Choosing moments to bound the energy of an acyclic C₁₄H₁₆ non-Kekulé diradical in the Hubbard model

The molecule is C₁₄H₁₆, with the SMILES [CH2]C=C(C=C)C(=C)C(=C)C(C=C)=C[CH2]. Its 14 carbons, numbered in that order, have one π orbital each, and the 13 bonds are 1–2–3–4–5, 6–7, 8–9, 10–11–12, 13–14, 3–6, 6–8, 8–10 and 10–13. The Hamiltonian is H = −t Σ hᵢⱼ + U Σ nᵢ↑nᵢ↓, where hᵢⱼ = Σσ (c†ᵢσ cⱼσ + h.c.) hops along a bond. Here t = 1 and U = 3, so energies are in units of t.

E₀ is the lowest energy of this finite lattice model with 14 π electrons. Which of 10 families of constraints raise a lower bound on it most cheaply?

Bounds are rounded outwards (lower ones down, upper ones up), and in the table of candidates, shares between 1.5% and 2% are rounded down. Unless stated otherwise, gaps and percentages come from the printed numbers.

The Hückel levels are ±2.278, ±1.891, ±1.317, ±1 (twice), ±0.705 and 0 (twice), so 14 free electrons leave an open shell, with two in the two orbitals at 0, at a total of −16.38. With the interaction, the best determinant found, which breaks spin symmetry with |n↑ − n↓| up to 0.80, gives E₀ ≤ −7.596, and a matrix-product state of bond dimension 200 gives E₀ ≤ −8.921. Their difference, 1.325, serves as the correlation energy.

A ground state makes the matrix ⟨A†B⟩ positive semidefinite for A, B in any list of operators, and has ⟨A†(Σnᵢ − 14)⟩ = 0, so the least ⟨H⟩ under these conditions is a lower bound. The first list has 1, cᵢσ, nᵢ, nᵢ↑nᵢ↓, cᵢ↑cᵢ↓, the spins Sᵢ and their adjoints. Averaging over spin rotations, particle–hole conjugation and the eight permutations of the atoms that preserve H leaves 133 unknown moments, and the bound is −16.384, which up to rounding is no better than dropping the interaction. No state has the optimal moments found. They make atom 6 empty, single and double with probabilities p₀ = 0.000, p₁ = 1.000 and p₂ = 0.000, for which Cauchy–Schwarz limits √(⟨h₃₆⟩² + ⟨h₆₇⟩² + ⟨h₆₈⟩²) to √(8p₁)(√p₀ + √p₂) = 0.00, yet they have √(0.931² + 1.544² + 0.739²) = 1.95.

At atom 3 the equations of motion are
  [c₃↑, H] = −c₂↑ − c₄↑ − c₆↑ + 3n₃↓c₃↑,
  [n₃↓c₃↑, H] = 3n₃↓c₃↑ − (n₃↓c₂↑ − S⁻₃c₂↓ + c†₂↓c₃↑c₃↓) − (n₃↓c₄↑ − S⁻₃c₄↓ + c†₄↓c₃↑c₃↓) − (n₃↓c₆↑ − S⁻₃c₆↓ + c†₆↓c₃↑c₃↓).
They suggest some of these 10 candidates, each taken together with adjoints, spin-rotated images and i ↔ j:
- Hubbard operators: nᵢ↓cᵢ↑ on the 14 atoms
- bond hops: c†ᵢσ cⱼσ′ on the 13 bonds
- bond pairs: cᵢσ cⱼσ′ on the 13 bonds
- spin-dressed electrons: Sᶻᵢcⱼ↑ + S⁻ᵢcⱼ↓ on the 13 bonds
- charge-dressed electrons: nᵢcⱼ↑ on the 13 bonds
- spin-3/2 operators: S⁺ᵢcⱼ↓ on the 13 bonds
- distant pair dressings: c†ₖ↓cᵢ↑cᵢ↓ on the 16 pairs i, k two bonds apart
- distant hops: c†ᵢσ cₖσ′ on the 16 pairs i, k two bonds apart
- three-site operators: the spin-½ parts of c†cc, one factor per atom, on the 16 connected triples
- stationarity conditions: ⟨[H, A†B]⟩ = 0, true of any eigenstate, for A and B of the form cᵢ↑ or nᵢ↓cᵢ↑

Each round tries every candidate left. The table gives the share of the remaining gap that it closes, and in brackets the moments that it adds. Of those that close at least 2% and a third of the round's largest share, the best per added moment is kept. A row ends when its family is kept. We stop after six rounds. Figures for sets whose bounds aren't printed use unrounded values.

candidate | round 1 | round 2 | round 3 | round 4 | round 5 | round 6
Hubbard operators | 86% (38)
bond hops | 85% (126) | 8% (126) | 16% (120) | 0% (120) | 4% (49) | 5% (49)
bond pairs | 52% (46) | 0% (46) | 0% (40) | 0% (40) | 4% (10) | 4% (10)
spin-dressed electrons | 0% (84) | 56% (119)
charge-dressed electrons | 65% (84) | 18% (119) | 5% (177) | 4% (177) | 30% (339) | 25% (339)
spin-3/2 operators | 0% (55) | 0% (50) | 28% (33)
distant pair dressings | 0% (123) | 3% (172) | 1% (258) | 1.8% (258) | 9% (469) | 8% (469)
distant hops | 0% (235) | 0% (224) | 15% (206) | 0% (206) | 1% (137) | 0.4% (137)
three-site operators | 0% (574) | 15% (699) | 43% (927) | 20% (920)
stationarity conditions | 0% (47) | 0% (34) | 1% (34) | 1% (34) | 17% (28)

round | added | moments | largest block | seconds for the kept set | E₀ ≥ | gap/correlation energy
1 | Hubbard operators | 171 | 10 | 0.03 | −9.957 | 78%
2 | spin-dressed electrons | 290 | 19 | 0.06 | −9.377 | 34%
3 | spin-3/2 operators | 323 | 19 | 0.07 | −9.248 | 25%
4 | three-site operators | 1243 | 52 | 0.9 | −9.182 | 20%
5 | stationarity conditions | 1271 | 52 | 1.0 | −9.137 | 16%
6 | charge-dressed electrons | 1610 | 61 | 1.6 | −9.083 | 12%

The spin-dressed electrons work together with the Hubbard operators: they raise the bound by under 0.001 in round 1, but by 0.580 in round 2. Once the Hubbard operators are in, the gain from bond hops falls from 6.371 to 0.083. Leaving one family out of the final set multiplies its gap by 1.97 (Hubbard operators), 3.2 (spin-dressed electrons), 1.00 (spin-3/2 operators), 1.89 (three-site operators), 1.13 (stationarity conditions) and 1.33 (charge-dressed electrons).

Here are some uncertified moments of the optima found, beside the symmetry-averaged trial state's. Spin correlations are left out where the energy needn't fix them yet.

moment | round 1 | round 2 | round 6 | trial state
⟨n₁↑n₁↓⟩ | 0.080 | 0.089 | 0.093 | 0.096
⟨n₂↑n₂↓⟩ | 0.121 | 0.125 | 0.130 | 0.131
⟨n₃↑n₃↓⟩ | 0.119 | 0.133 | 0.143 | 0.142
⟨n₆↑n₆↓⟩ | 0.133 | 0.141 | 0.149 | 0.151
⟨n₇↑n₇↓⟩ | 0.070 | 0.083 | 0.086 | 0.091
⟨h₁₂⟩ | 1.373 | 1.355 | 1.363 | 1.385
⟨h₂₃⟩ | 0.951 | 0.923 | 0.900 | 0.871
⟨h₃₆⟩ | 0.859 | 0.870 | 0.883 | 0.856
⟨h₆₇⟩ | 1.247 | 1.239 | 1.235 | 1.253
⟨h₆₈⟩ | 0.793 | 0.750 | 0.736 | 0.714
⟨S₁·S₂⟩ | – | −0.458 | −0.448 | −0.455
⟨S₂·S₃⟩ | – | −0.249 | −0.200 | −0.180
⟨S₃·S₆⟩ | – | −0.228 | −0.182 | −0.169
⟨S₆·S₇⟩ | – | −0.396 | −0.375 | −0.376
⟨S₆·S₈⟩ | – | −0.179 | −0.124 | −0.112

With the multipliers checked in interval arithmetic, the families kept give −9.083 ≤ E₀ ≤ −8.921. For other values of U, here is the bracket with the first list and Hubbard operators, and the share of it that one more family closes.

U | 1 | 2 | 4 | 8 | 16
E₀ ≤ | −13.312 | −10.843 | −7.454 | −4.277 | −2.230
E₀ ≥ | −13.700 | −11.597 | −8.667 | −5.544 | −3.095
bond hops | 0.2% | 4% | 9% | 8% | 4%
bond pairs | 0% | 0% | 0% | 0% | 0%
spin-dressed electrons | 58% | 57% | 56% | 57% | 59%
charge-dressed electrons | 17% | 18% | 18% | 19% | 17%
spin-3/2 operators | 0% | 0% | 0% | 0% | 0%
distant pair dressings | 10% | 5% | 2% | 1% | 0.1%
distant hops | 0% | 0% | 0% | 0% | 0%
three-site operators | 12% | 14% | 14% | 11% | 5%
stationarity conditions | 0% | 0% | 0% | 0% | 0%